Covering a molecule with small reduced density matrices: 8 electrons in 8 orbitals of the molecule B=C=C=C=C=S

The molecule C₄HBS (SMILES B=C=C=C=C=S, with its heavy atoms numbered from the left). It lies along z. Bond lengths in Å: B–C2 1.37; C2–C3, C3–C4 1.28; C4–C5 1.26; B–H 1.14. We keep 8 electrons in 8 delocalized RHF/6-31G orbitals, named by their main parts, and freeze the other 38. Filled in the mean field: 1 = σ(B–H), 2 = πy(C3–C4–C5) + πy(B–C2–C3), 3 = πx(B–C2–C3), 4 = πy(C3–C4–C5) − πy(B–C2–C3). Empty: 5 = πy*(B–C2) + πy*(C2–C3–C4), 6 = πx*(B–C2), 7 = πy*(B–C2) − πy*(C2–C3–C4), 8 = σ*(B–H).

H = Σ h_pq E_pq + ½ Σ (pq|rs)(E_pq E_rs − δ_qr E_ps), where E_pq = a_p†a_q + b_p†b_q, and a and b annihilate up and down electrons. Our bounds are for this finite model, defined by these rounded integrals, with h_pq = h_qp, (pq|rs) = (qp|rs) = (rs|pq) and all others zero. Repulsion integrals under 12 were replaced by their mean field. All energies are in millihartree.
h11 = −2493, h22 = −2299, h33 = −2523, h44 = −2214, h55 = −2102, h66 = −2128, h77 = −2065, h88 = −1601, h18 = −134, h24 = 282, h25 = 125, h27 = −17, h36 = 88, h45 = 74, h47 = −171, h57 = −58
(11|11) = 640, (11|22) = 148, (11|33) = 237, (11|44) = 204, (11|55) = 317, (11|66) = 392, (11|77) = 243, (11|88) = 626, (22|22) = 378, (22|33) = 297, (22|44) = 304, (22|55) = 272, (22|66) = 210, (22|77) = 348, (22|88) = 151, (33|33) = 417, (33|44) = 306, (33|55) = 299, (33|66) = 335, (33|77) = 383, (33|88) = 242, (44|44) = 314, (44|55) = 272, (44|66) = 263, (44|77) = 329, (44|88) = 207, (55|55) = 338, (55|66) = 327, (55|77) = 329, (55|88) = 318, (66|66) = 428, (66|77) = 312, (66|88) = 393, (77|77) = 434, (77|88) = 246, (88|88) = 661
(15|15) = 27, (16|16) = 39, (17|17) = 12, (18|18) = 149, (24|24) = 98, (25|25) = 50, (27|27) = 57, (36|36) = 70, (45|45) = 61, (47|47) = 65, (56|56) = 13, (57|57) = 95, (58|58) = 20, (68|68) = 28
(11|18) = −42, (11|24) = −56, (11|25) = 20, (11|36) = 78, (11|45) = −91, (11|57) = 108, (22|18) = 18, (22|24) = 18, (22|25) = −36, (22|27) = 17, (22|36) = −52, (22|45) = 64, (22|57) = −87, (33|18) = 38, (33|24) = −86, (33|25) = −45, (33|36) = −59, (33|47) = 67, (44|18) = 31, (44|24) = −17, (44|27) = −28, (44|36) = −33, (44|45) = 17, (44|47) = 37, (55|18) = 53, (55|24) = −43, (55|25) = −14, (55|27) = 20, (55|36) = 15, (55|45) = −34, (55|57) = 21, (66|18) = 69, (66|24) = −76, (66|36) = 42, (66|45) = −67, (66|47) = 28, (66|57) = 77, (77|18) = 38, (77|24) = −75, (77|25) = −56, (77|36) = −53, (77|45) = 13, (77|47) = 60, (77|57) = −30, (88|18) = −70, (88|24) = −58, (88|25) = 20, (88|36) = 76, (88|45) = −91, (88|57) = 106
(13|16) = 14, (15|17) = 18, (15|58) = 21, (15|78) = 14, (16|68) = 30, (17|58) = 14, (18|24) = −13, (18|36) = 17, (18|45) = −20, (18|57) = 22, (24|25) = 37, (24|45) = 39, (24|47) = −56, (24|57) = −36, (25|27) = −34, (25|36) = 27, (25|45) = −13, (25|47) = −18, (25|57) = 35, (27|47) = −28, (27|57) = −32, (36|45) = −39, (36|47) = −33, (36|57) = 40, (45|57) = −65, (47|57) = 14, (58|78) = 13

We want to raise a lower bound on the energy E of the lowest singlet by treating small clusters of orbitals exactly. Which clusters should they be, and how much does it matter that they agree where they overlap? The variational 2-RDM (two-electron reduced density matrix) lower bound, or bootstrap, is a semidefinite program. Its unknowns are the one- and two-body moments (expectation values), and it minimizes ⟨H⟩ under conditions that the true state meets. The moments that it finds, the minimizer, need not be those of any state. They can be taken real, and averaged over spin rotations and the changes of orbitals' signs that leave H unchanged. We start with the sum rules ⟨N⟩ = 8, ⟨E_pq N⟩ = 8⟨E_pq⟩ and ⟨S²⟩ = 0, and with ⟨O†O⟩ ≥ 0 for every O that removes two electrons (the P condition), adds two (Q) or moves one (G). At each step we try several further conditions, and keep the cheapest that gains at least three quarters as much as the best.

For orbital 1, say, α1 = a1†a1, β1 = b1†b1, α1′ = 1 − α1, n1 = E11, m1 = 2 − n1, S1 is its spin, and s1 and d1 project on single and double occupation. A configuration lists the number of electrons in each orbital. The upper bound comes from a trial state, here the lowest singlet eigenvector, at −11576.289. Its main configurations, with their weights rounded down, are 22220000 94.3%, 22111100 0.94%, 22202000 0.71%, 22020200 0.60%, 02220002 0.57%, 22110110 0.32%. Numbers are computed in floating point unless they are called proved. Proved bounds are rounded outwards. Unproved energies and gains can be off by 1 in their last digit, as we round them so that they add up. Working uses the printed numbers, an expectation value given without working uses the unrounded moments, and a 0 may be a small number rounded.

Step 1. P, Q and G give −11584.745, which leaves a gap of 8.456. We show a few of the moments, rounded, in units of 10⁻⁴. We mostly pick ones that differ a lot from the trial state's, or that a test below depends on.
moment | meaning | trial state | minimizer
d6 | πx*(B–C2) doubly occupied | 78 | 108
m1m3 | holes in σ(B–H) times holes in πx(B–C2–C3) | 8 | 286
m1n5 | holes in σ(B–H) times electrons in orbital 5 | 37 | 296
m1n6 | holes in σ(B–H) times electrons in πx*(B–C2) | 39 | 287
m1n8 | holes in σ(B–H) times electrons in σ*(B–H) | 253 | 306
S3·S6 | spin correlation of πx(B–C2–C3) and πx*(B–C2) | −142 | −168
E63E74 | electrons from πx(B–C2–C3) to πx*(B–C2) and from orbital 4 to orbital 7 | 1128 | 1543
Against the trial state, the minimizer changes the terms of H that move no electrons by +8.54. Among the others, it saves most on moving two electrons from πx(B–C2–C3) and orbital 4 to πx*(B–C2) and orbital 7 (−2.74), then an electron from orbital 5 to orbital 7 (−2.52), then a pair from πx(B–C2–C3) to πx*(B–C2) (−1.83).
With K = n5 + n6 + n7 + n8 electrons excited, ⟨K(K − 1)⟩/⟨K⟩ would be 1 for double excitations alone. It is 1.06 in the trial state and 2.19 in the minimizer, whose excitations come in larger bunches.

Erdahl's T1 condition is ⟨O†O + OO†⟩ ≥ 0 for any sum O of products of three annihilators. The three-body terms cancel. T2 is like T1, but for products of a creator followed by two annihilators. The negative eigenvalues of the whole T1 matrix, over spin orbitals, add up to −2747 in those units, with most weight on products of the orbitals 347 (8%), 156 (8%), 168 (7%) and 237 (7%). Those of T2 add up to −13122, led by 1†34 (2%), 3†15 (2%), 5†37 (2%) and 6†47 (2%).

To find the numbered tests, we scan thousands of simple inequalities at the minimizer, and pick a few that it breaks, favouring short ones with a large estimated gain.

(1) X = β6 + α8 − α1′ takes integer values, so X(X − 1) ≥ 0.
⟨½X(X − 1)⟩ = ⟨α1′ − α1′β6 − α1′α8 + β6α8⟩ = 110 − 75 − 77 + 16 = −26, which is impossible. The trial state gives 8.1.

(2) W = 5 S3·S6 − 3 S5·S6 vanishes unless πx*(B–C2) has an unpaired electron. If only orbital 3 has one too, W ≥ −15/4, and if only 5 has, W ≥ −¾. If both have, W is ½ in the quartet and −4 or 3 in the doublets. So W ≥ −4 s6.
⟨4 s6 + 5 S3·S6 − 3 S5·S6⟩ = 4(203) + 5(−168) − 3(41) = −151, which is impossible. The trial state gives 41.

We can ask that a few orbitals have a positive reduced density matrix, with only the electron numbers and spins that the other orbitals can complete. Its higher moments are new unknowns, shared with any other condition on those orbitals.
A condition's cost is its number of Lagrange multipliers: one for an equation or inequality, and r(r + 1)/2 for each spin block with r rows, which makes 6304 for P, Q and G. Its least eigenvalue is that of its matrix at the current minimizer, in the moments' units, with a row for each distinct product of operators. Its gain is the rise in the bound when we add it and solve again. A density matrix has a row for each allowed state. Higher moments are chosen to make the least eigenvalue as large as possible, even where kept conditions share them.
We rank the small sets of orbitals by an estimate of their gain, and try the leading ones and a few others.
condition | cost | least eigenvalue | gain
density matrix of {1,3,8} | 105 | −5.4 | 0.894
density matrix of {1,6,8} | 105 | −2.6 | 0.692
density matrix of {2,5,7} | 105 | −5.2 | 0.773
density matrix of {3,4,7} | 105 | −1.9 | 0.043
density matrix of {3,5,6} | 105 | −1.5 | 0.291
density matrix of {4,5,7} | 105 | −3.2 | 0.715
We keep the density matrix of {1,3,8}, and the gap falls to 7.562.

T2′ extends T2 by letting each of its two squares add its own single annihilators, on any of the same orbitals, to O. Braces limit O to some orbitals. Doublet or quartet limits O to that spin. Occupation probabilities are only the diagonal of a density matrix: each pattern of up and down electrons on the orbitals gets a nonnegative probability. Three-positivity is ⟨O†O⟩ ≥ 0 for every O with terms of degree one and three, with the three-body moments as new unknowns.
How much of that density matrix was needed? Each of these follows from it, and is tried in its place.
condition | cost | least eigenvalue | gain | part of its gain
occupation probabilities of {1,3,8} | 36 | −1.6 | 0.250 | 28%
T1 on {1,3,8} | 37 | 23 | 0.000 | 0%
quartet T2 on {1,3,8} | 45 | −37 | 0.576 | 64%
density matrices of {1,3}, {1,8} and {3,8} | 45 | −1.9 | 0.015 | 2%
T2′ on {1,3,8} | 606 | −45 | 0.606 | 68%
T1 on {1,3,8} plus T2′ on {1,3,8} | 643 | – | 0.606 | 68%
three-positivity on {1,3,8} | 1094 | −69 | 0.860 | 96%

Step 2.
moment | meaning | trial state | minimizer
d6 | πx*(B–C2) doubly occupied | 78 | 94
m1m4 | holes in σ(B–H) times holes in orbital 4 | 12 | 255
m1n5 | holes in σ(B–H) times electrons in orbital 5 | 37 | 356
S3·S6 | spin correlation of πx(B–C2–C3) and πx*(B–C2) | −142 | −163
E75 | an electron from orbital 5 to orbital 7 | 31 | 43
⟨K(K − 1)⟩/⟨K⟩ is 2.16, against 1.06 in the trial state.

(3) The spin of πx(B–C2–C3) can couple to πx*(B–C2) only while that holds one electron, and S3·S6 is −¾ in a singlet and ¼ in a triplet. So S3·S6 ≥ −¾ s6.
⟨¾ s6 + S3·S6⟩ = ¾(198) + (−163) = −14.5, which is impossible. The trial state gives 0.2.

(4) This tests the spins and occupations of σ(B–H), orbital 5 and σ*(B–H) with the T1 operators u = a1b5a8 and v = b1a5a8, writing (u,v) for ⟨u†v + vu†⟩.
(u,u) = ⟨α1β5α8 + α1′β5′α8′⟩ = ⟨α1′ − α1′β5 − α1′α8 + β5α8⟩ = 110 − 87 − 76 + 27 = −26, which is already impossible
(v,v) = ⟨β1α5α8 + β1′α5′α8′⟩ = ⟨β1′ − β1′α5 − β1′α8 + α5α8⟩ = 110 − 87 − 74 + 26 = −25, which is already impossible
(u,v) = ⟨−a1†b5†b1a5⟩ = −3
For O = u + v, (O,O) = −26 + (−25) + 2(−3) = −57, which is impossible. The trial state gives 23.3.

An independent density matrix keeps its higher moments to itself, which matters only if it has two or more orbitals in common with another.
condition | cost | least eigenvalue | gain if independent | gain
density matrix of {3,6} | 15 | −2.5 | – | 0.147
density matrix of {1,5,8} | 105 | −2.6 | 0.429 | 0.429
density matrix of {1,6,7} | 105 | −0.77 | – | 0.030
density matrix of {2,4,7} | 105 | −3.4 | – | 0.934
density matrix of {2,5,7} | 105 | −4.9 | – | 0.654
density matrix of {4,5,7} | 105 | −3.2 | – | 0.759
We keep the density matrix of {2,4,7}, and the gap falls to 6.628.

Step 3.
moment | meaning | trial state | minimizer
m1m4 | holes in σ(B–H) times holes in orbital 4 | 12 | 216
m1n5 | holes in σ(B–H) times electrons in orbital 5 | 37 | 353
m1n8 | holes in σ(B–H) times electrons in σ*(B–H) | 253 | 300
m3n7 | holes in πx(B–C2–C3) times electrons in orbital 7 | 46 | 306
E74² | a pair from orbital 4 to orbital 7 | −981 | −1265
⟨K(K − 1)⟩/⟨K⟩ is 2.22, against 1.06 in the trial state.

The negative eigenvalues of T1 add up to −2605, led by 237 (9%), 158 (8%), 457 (7%) and 347 (7%). Those of T2 add up to −11987, led by 5†37 (3%), 6†37 (2%), 4†18 (2%) and 3†45 (2%).

(5) X = α5 + α8 − α1′ takes integer values, so X(X − 1) ≥ 0.
⟨½X(X − 1)⟩ = ⟨α1′ − α1′α5 − α1′α8 + α5α8⟩ = 110 − 90 − 76 + 34 = −22, which is impossible. The trial state gives 9.5.

condition | cost | least eigenvalue | gain if independent | gain
density matrix of {1,5,8} | 105 | −2.5 | 0.344 | 0.344
density matrix of {2,5,7} | 105 | −3.9 | 0.356 | 0.427
density matrix of {3,5,6} | 105 | −1.7 | – | 0.204
density matrix of {3,5,8} | 105 | 0.52 | 0.000 | 0.000
density matrix of {4,5,7} | 105 | −2.8 | 0.509 | 0.659
We keep the density matrix of {4,5,7}, and the gap falls to 5.969.

Step 4.
moment | meaning | trial state | minimizer
m1n5 | holes in σ(B–H) times electrons in orbital 5 | 37 | 373
m1n8 | holes in σ(B–H) times electrons in σ*(B–H) | 253 | 301
m3n7 | holes in πx(B–C2–C3) times electrons in orbital 7 | 46 | 278
E75 | an electron from orbital 5 to orbital 7 | 31 | 40
E62E53 | electrons from orbital 2 to πx*(B–C2) and from πx(B–C2–C3) to orbital 5 | 545 | 886
Against the trial state, the minimizer changes the terms of H that move no electrons by +8.11. Among the others, it saves most on moving an electron from orbital 5 to orbital 7 (−3.12), then two electrons from orbital 2 and πx(B–C2–C3) to orbital 5 and πx*(B–C2) (−1.56), then two electrons from πx(B–C2–C3) and orbital 4 to πx*(B–C2) and orbital 7 (−1.37).
⟨K(K − 1)⟩/⟨K⟩ is 2.17, against 1.06 in the trial state.

(6) This tests a diagonal element of T1 on σ(B–H), orbital 5 and σ*(B–H), with u = a1b5a8.
(u,u) = ⟨α1β5α8 + α1′β5′α8′⟩ = ⟨α1′ − α1′β5 − α1′α8 + β5α8⟩ = 108 − 92 − 76 + 43 = −17, which is impossible. The trial state gives 9.6.

condition | cost | least eigenvalue | gain if independent | gain
density matrix of {1,3,6} | 105 | −1.4 | 0.076 | 0.186
density matrix of {1,4,8} | 105 | −2.0 | 0.188 | 0.189
density matrix of {1,5,8} | 105 | −2.8 | 0.335 | 0.335
density matrix of {2,5,7} | 105 | −2.3 | 0.327 | 0.381
density matrix of {3,5,7} | 105 | −0.67 | 0.006 | 0.007
We keep the density matrix of {2,5,7}, and the gap falls to 5.588.

Step 5.
moment | meaning | trial state | minimizer
m1n5 | holes in σ(B–H) times electrons in orbital 5 | 37 | 354
m3n6 | holes in πx(B–C2–C3) times electrons in πx*(B–C2) | 470 | 546
n5n6 | electrons in orbital 5 times electrons in πx*(B–C2) | 158 | 349
n6n7 | electrons in πx*(B–C2) times electrons in orbital 7 | 46 | 276
E54² | a pair from orbital 4 to orbital 5 | −1650 | −1874
⟨K(K − 1)⟩/⟨K⟩ is 2.09, against 1.06 in the trial state.

The negative eigenvalues of T1 add up to −2290, led by 158 (9%), 237 (8%), 346 (6%) and 347 (5%). Those of T2 add up to −10144, led by 6†37 (2%), 4†15 (2%), 5†46 (2%) and 4†18 (2%).

(7) X = α3′ + α5 − α6 takes integer values, so X(X − 1) ≥ 0.
⟨½X(X − 1)⟩ = ⟨α6 + α3′α5 − α3′α6 − α5α6⟩ = 198 + 74 − 189 − 102 = −19, which is impossible. The trial state gives 7.7.

condition | cost | least eigenvalue | gain if independent | gain
density matrix of {1,2,5} | 105 | −0.33 | 0.008 | 0.008
density matrix of {1,4,8} | 105 | −1.8 | 0.171 | 0.172
density matrix of {1,5,8} | 105 | −2.6 | 0.332 | 0.333
density matrix of {3,5,6} | 105 | −2.3 | – | 0.143
We keep the density matrix of {1,5,8}, and the gap falls to 5.255.

These five additions cost 525. Leaving out each addition in turn would lose 1.017, 0.585, 0.616, 0.379 and 0.333. For comparison, P, Q and G would leave 2.871 with all of T1 at a cost of 15792, or 0.183 with all of T2′ at a cost of 164856.

For the conditions that we kept, the Lagrange multipliers write H as a constant plus terms with nonnegative expectation values (a sum-of-squares certificate, too long to print). Rounding them and the trial state, checking in exact arithmetic and rounding the result outwards proves −11581.545 ≤ E ≤ −11576.288.
Evaluating the certificate in the trial state shows where the remaining gap is, rounded so as to add up: 0.383 in P, 0.746 in Q, 2.898 in G, 0.277 in the density matrix of {1,3,8}, 0.261 in the density matrix of {2,4,7}, 0.278 in the density matrix of {4,5,7}, 0.259 in the density matrix of {2,5,7} and 0.153 in the density matrix of {1,5,8}.